Frustrating spins 3/2 on a strip of 3 edge-sharing triangles

All 5 sites have spin s = 3/2. H = Σ J Sᵢ·Sⱼ over 7 bonds:
J = 1 on 1–2, 2–3, 3–4, 4–5
J = x on 1–3, 2–4, 3–5
As x rises from 0, bound the first point x* at which the ground state's total spin changes.

Bounds are rounded outwards (lower ones down, upper ones up), and the intercepts and slopes of the states' lines are rounded up. Percentages come from the printed bounds.

Write H = A + xB. For x ≤ 0, Lieb–Mattis applies to the sublattices {1,3,5} and {2,4}, of spins 3×3/2 = 9/2 and 2×3/2 = 3, so S = 3/2. Let E be the lowest energy with S = 3/2, and F that of the other 7 sectors. Certified diagonalization (<0.1 s) gives, at x = 0:
S | multiplets | energy ≥ | slope ⟨B⟩ ≤
1/2 | 20 | −10.854 | 3.934
3/2 | 34 | −11.719 | 5.978
5/2 | 36 | −10.005 | 6.067
7/2 | 30 | −7.665 | 6.017
9/2 | 20 | −4.667 | 5.918
The 3 sectors left out have energy ≥ −0.955.

Split B into solvable pieces, with S(…) summing spins:
  S₃·S(1,5) ≥ −(3/2)×(3 + 1) = −6
  S₂·S₄ ≥ −(3/2)×(3/2 + 1) = −3.75
So B ≥ −6 − 3.75 = −9.75. By Weyl, F ≥ −10.854 − 9.75x while E's state at x = 0 gives E ≤ −11.718 + 5.978x, so x* ≥ 0.864/15.728 ≥ 0.0549.

E and F are concave, so they lie above their chords and below their states' lines ⟨A⟩ + x⟨B⟩. The spin holds while one of E's lines is under F's chords, and has changed once one of F's lines is under E's chords. A coarse scan first finds the spin changed at x = 0.5, so start there.
x = 0.5: E ≥ −9.19 with line −10.752 + 3.125x, and F ≥ −9.575 (S = 1/2) with line −9.62 + 0.094x.
  −11.718 + 5.978x minus F's chord is −0.864 at 0 and 0.846 at 0.5, so x* ≥ 0.5×0.864/1.71 ≥ 0.25.
  −9.62 + 0.094x minus E's chord is 2.099 at 0 and −0.383 at 0.5, so x* ≤ 0.5×2.099/2.482 ≤ 0.43.
x = 0.3: E ≥ −10.039 with line −11.549 + 5.037x, and F ≥ −9.856 (S = 1/2) with line −10.594 + 2.463x.
  [0, 0.3] is safe: at worst, at 0.3, −10.037 < −9.856.
  −11.549 + 5.037x minus F's chord is −0.1819 at 0.3 and 0.5445 at 0.5, so x* ≥ 0.3 + 0.2×0.1819/0.7264 ≥ 0.350.
  −10.594 + 2.463x minus E's chord is 0.1839 at 0.3 and −0.1725 at 0.5, so x* ≤ 0.3 + 0.2×0.1839/0.3564 ≤ 0.404.
x = 0.38: E ≥ −9.657 with line −11.365 + 4.498x, and F ≥ −9.688 (S = 1/2) with line −10.334 + 1.704x.
  −11.365 + 4.498x minus F's chord is −0.1596 at 0.3 and 0.03224 at 0.38, so x* ≥ 0.3 + 0.08×0.1596/0.19184 ≥ 0.3665.
  −10.334 + 1.704x minus E's chord is 0.2162 at 0.3 and −0.02948 at 0.38, so x* ≤ 0.3 + 0.08×0.2162/0.24568 ≤ 0.3705.
x = 0.368: E ≥ −9.7107 with line −11.4007 + 4.5926x, and F ≥ −9.7089 (S = 1/2) with line −10.383 + 1.8321x.
  [0.3, 0.368] is safe: at worst, at 0.368, −9.710 < −9.709.
  −11.4007 + 4.5926x minus F's chord is −0.0017232 at 0.368 and 0.032488 at 0.38, so x* ≥ 0.368 + 0.012×0.0017232/0.0342112 ≥ 0.3686.
  −10.383 + 1.8321x minus E's chord is 0.0019128 at 0.368 and −0.029802 at 0.38, so x* ≤ 0.368 + 0.012×0.0019128/0.0317148 ≤ 0.3688.

So 0.3686 ≤ x* ≤ 0.3688. The width is 0.054% of the lower end, and Weyl's bound reached 15% of that end. To first order in x, S = 1/2 would cross at (−10.854 + 11.719)/(5.978 − 3.934) ≈ 0.423. Classical spins start to cant near 0.293. Further diagonalization finds a ground state with S = 1/2 at x = 0.37, 0.5, 1 and 1.5; S = 3/2 at x = 2, 3, 5 and 10.